A one-dimensional cluster A₃B with contact forces

The real line holds three bosons A of mass 3 and one particle B of mass 1. H = Σpᵢ²/2mᵢ + Σgᵢⱼδ(xᵢ − xⱼ) over six pairs (ħ = 1), where g(AA) = −4 and g(AB) = −3. Is A₃B stable, and where is the bottom E of its spectrum?

Decimal bounds, including those on the margin of stability, are rounded outwards (lower ones down, upper ones up). Percentages come from the printed bounds.

A pair of reduced mass μ has the cusp exp(−κ|x|), with κ = −μg: κ(AA) = 4 × 3/2 = 6 and κ(AB) = 3 × 3/4 = 9/4. So A₂ is bound at −½ × 6 × 4 = −12 and AB is bound at −½ × 9/4 × 3 = −27/8.

Hall–Post: the internal kinetic energy is the sum of the pairs' relative ones with weights (mᵢ + mⱼ)/10, and each weight divides that pair's energy. That gives E ≥ −3 × 12/(3/5) − 3 × (27/8)/(2/5) = −1365/16 = −85.3125.

Barta: E is at least the least Hψ/ψ of any positive ψ. The product ψ of the six cusps cancels every δ, and decays in each gap at the rate a = Σκ of the pairs spanning it. With vᵢ = −∂ᵢ ln ψ/mᵢ, the two orderings up to reflection have
ordering | a | v | Hψ/ψ = −Σ½mv² | probability
AAAB | 57/4, 33/2, 27/4 | −19/4, −3/4, 13/4, 27/4 | −1083/32 − 27/32 − 507/32 − 729/32 = −1173/16 | 19/28
AABA | 57/4, 33/2, 57/4 | −19/4, −3/4, 9/4, 19/4 | −1083/32 − 27/32 − 81/32 − 1083/32 = −1137/16 | 9/28
The least value, in AAAB, proves E ≥ −1173/16 = −73.3125. The probabilities go as 1/Πa, and averaging gives E ≤ −4065/56 ≤ −72.5892.

The v need not be a gradient. Squaring ∂ᵢ + mᵢvᵢ proves E ≥ −max Σ½mv² whenever the separation speeds of two neighbours, before and after their exchange, add up to at least −2g: 8 for AA and 6 for AB. The optimum rounds to this, with v reversed and negated in mirror images.
ordering | v | Σ½mv²
AAAB | −4.74, −0.74, 3.26, 6.65 | 72.57545
AABA | −4.78, −0.78, 2.22, 4.83 | 72.64275
In AAAB, for instance, AA has 2 × 4 = 8 and AB has 3.39 + 2.61 = 6 with AABA. Hence E ≥ −72.64275.

For an upper bound, let the rate in a gap depend freely on the two groups that it separates: a = 14.3 for A–A₂B, 6.7 for B–A₃ and 16.5 for A₂–AB.
ordering | probability | v | Σ½mv² | contacts Σga
AAAB | 0.6810 | −143/30, −11/15, 49/15, 6.7 | 73.34 | −57.2 − 66 − 20.1 = −143.3
AABA | 0.3190 | −143/30, −11/15, 2.2, 143/30 | 71.39 | −57.2 − 49.5 − 42.9 = −149.6
The unrounded entries give E ≤ −72.5921, and sums of 3, 8 and 24 such functions, with identical particles told apart and then symmetrized, give −72.5930, −72.5936 and −72.5939 (0.70 s).

Against E ≤ −72.5939, relative gaps are 18% for Hall–Post, 0.99% for Barta and 0.0039% for the unrounded v, whose bound is −72.5967 (10 ms). Uncertified, the optimum's multipliers (and the trial state) give probability 0.685 (0.683) to AAAB and 0.315 (0.317) to AABA, while ⟨δ⟩ is 8.51 (8.51) for AA and 4.79 (4.79) for AB.

The same bound on the fragments gives thresholds of −48 for B + A₃, at least −23.5743 for A + A₂B and −123/8 for A₂ + AB. So A₃B is stable, by at least 24.5939 and at most 24.5967, against B + A₃.